Extended Bose–Hubbard model on the Kekulé honeycomb lattice at filling 1

Each site of the infinite Kekulé honeycomb lattice (disjoint hexagons, joined by link bonds) holds any number of bosons, n = b†b. A site has 2 hexagon bonds and 1 link bond.
H = −Σ_hexagon K_ij − ½ Σ_link K_ij + ¼ Σ_hexagon n_i n_j + (1/8) Σ_link n_i n_j + Σ u_i, with K_ij = b_i†b_j + h.c. and u = n(n − 1).
Bound e, the lowest energy per site at mean density ⟨n⟩ = 1.

Bounds and percentage ranges are rounded outwards (lower ends down, upper ends up). Gaps and other percentages come from the printed numbers.

Anderson's bound writes H as a sum of overlapping cluster Hamiltonians h, each at least its lowest level. Single bonds need no chemical potential here. Each h conserves N = Σ n, so small N can be diagonalized (levels at or near the minimum are rounded down, to certified floors). For the tail of large N, h is bounded by a sum of one-site floors, since ±K_ij ≤ n_i + n_j, and n_i n_j ≥ 0.
A hexagon bond has h = −K₁₂ + ¼n₁n₂ + 0.4(u₁ + u₂). On |1, 1⟩, |2, 0⟩ (symmetrized) it is [1/4, −2; −2, 0.8]. For N = 0…5 the lowest levels are 0, −1, −1.4939, −1.474, −0.938, 0.116. For whole n the floor is 0.4n² − 1.4n ≥ 0.6n − 2.4 on each end, so h ≥ 0.6N − 4.8, which is at least −1.2 from N = 6 on.
A link bond has 1/2 times the h of a hexagon bond.
So e ≥ −1.4939 + 1/2 × (−0.747) ≥ −1.868.

For the star of bonds around a site, let h be 0.65u + 0.1n at the centre, plus the mean of 0.32u + 0.34n − K + 0.25n n_centre over its 2 hexagon neighbours, plus 0.03u + 0.15n − 0.25K + 0.0625n n_centre for its link neighbour. For N = 0…6 the lowest levels are 0, −0.617, −0.913, −1.0297, −1.0293, −0.948, −0.799, and none is below −0.592 from there to N = 13. For whole n the floor is 0.65n² − 1.8n ≥ 0.3n − 1.6 on the centre, 0.16n² − 0.49n ≥ 0.3n − 0.94 on each of 2 tips and 0.03n² − 0.13n ≥ 0.3n − 1.54 on one tip, so h ≥ 0.3N − 5.02, which is at least −0.82 from N = 14 on. The stars add up to H with u replaced by u + 0.59n, so e ≥ −0.59 − 1.0297 ≥ −1.620.

Trial states bound e from above. The best Gutzwiller product of one-site states that was found has probabilities P(0), P(1), … ≈ 0.278, 0.482, 0.204, 0.033, 0.003, <0.001, … with |⟨b⟩| = 0.97. From its unrounded amplitudes, on-site energy 0.638, neighbours' interaction 0.313 and hopping −2.358 give e ≤ −1.407. Products of clusters of 2 sites, holding 1/2 of the hexagon bonds, give −1.436. Those of 4 sites, holding 2/3 of the hexagon bonds and 1/6 of the link bonds, give −1.450.

In the table, a cluster's bonds first have equal weights within a class, each with its share of its ends. Then each u, n, K_ij and n_i n_j gets its own weight. The chemical potential is optimized for every entry. Sectors up to the listed N are certified one by one, on symmetric states, which hold the lowest level by Perron–Frobenius. A double star is a bond and every bond that touches it. An asterisk means that the tail's floor is reached, so a higher N could do better. Gaps from the reweighted bounds to −1.450 are relative to T = 2.36, the size of the hopping energy in the cluster product.
clusters | sites | N ≤ | states in the largest sector | e ≥ (equal) | e ≥ (reweighted) | gap | seconds
bonds | 2, 2 | 24 | 13 | −1.868 | −1.868 | 18% | 0.2
stars | 4 | 12 | 252 | −1.627 | −1.620 | 7.2% | 0.3
double stars | 6, 6 | 22 | 40404 | −1.585 | −1.565* | 4.9% | 16
hexagons | 6, 6 | 18 | 5638 | −1.589 | −1.588 | 5.8% | 1

For the double stars, leaving the weights of n, of u or of the bonds unoptimized gives −1.567, −1.578 or −1.581. With all weights free, also making equivalent sites agree on every P(n) up to n = 4 adds nothing visible. Thus −1.565 ≤ e ≤ −1.450, and the Gutzwiller bound is too high by 1.8% to 6.7% of T.

With the hopping scaled by s, using reweighted stars:
s | e ≥ | Gutzwiller e ≤ | its largest |⟨b⟩|
1/4 | 0.084 | 0.205 | 0.78
1/2 | −0.438 | −0.271 | 0.92
3/4 | −1.020 | −0.826 | 0.96
5/4 | −2.228 (limited by the tail) | −2.002 | 0.98
3/2 | −2.841 | −2.605 | 0.98
2 | −4.075 | −3.824 | 0.99
As e is concave in s, the true hopping energy at s = 1 is at least (−4.075 + 1.45)/1 = −2.625 and at most (−1.45 − 0.084)/0.75 < −2.045.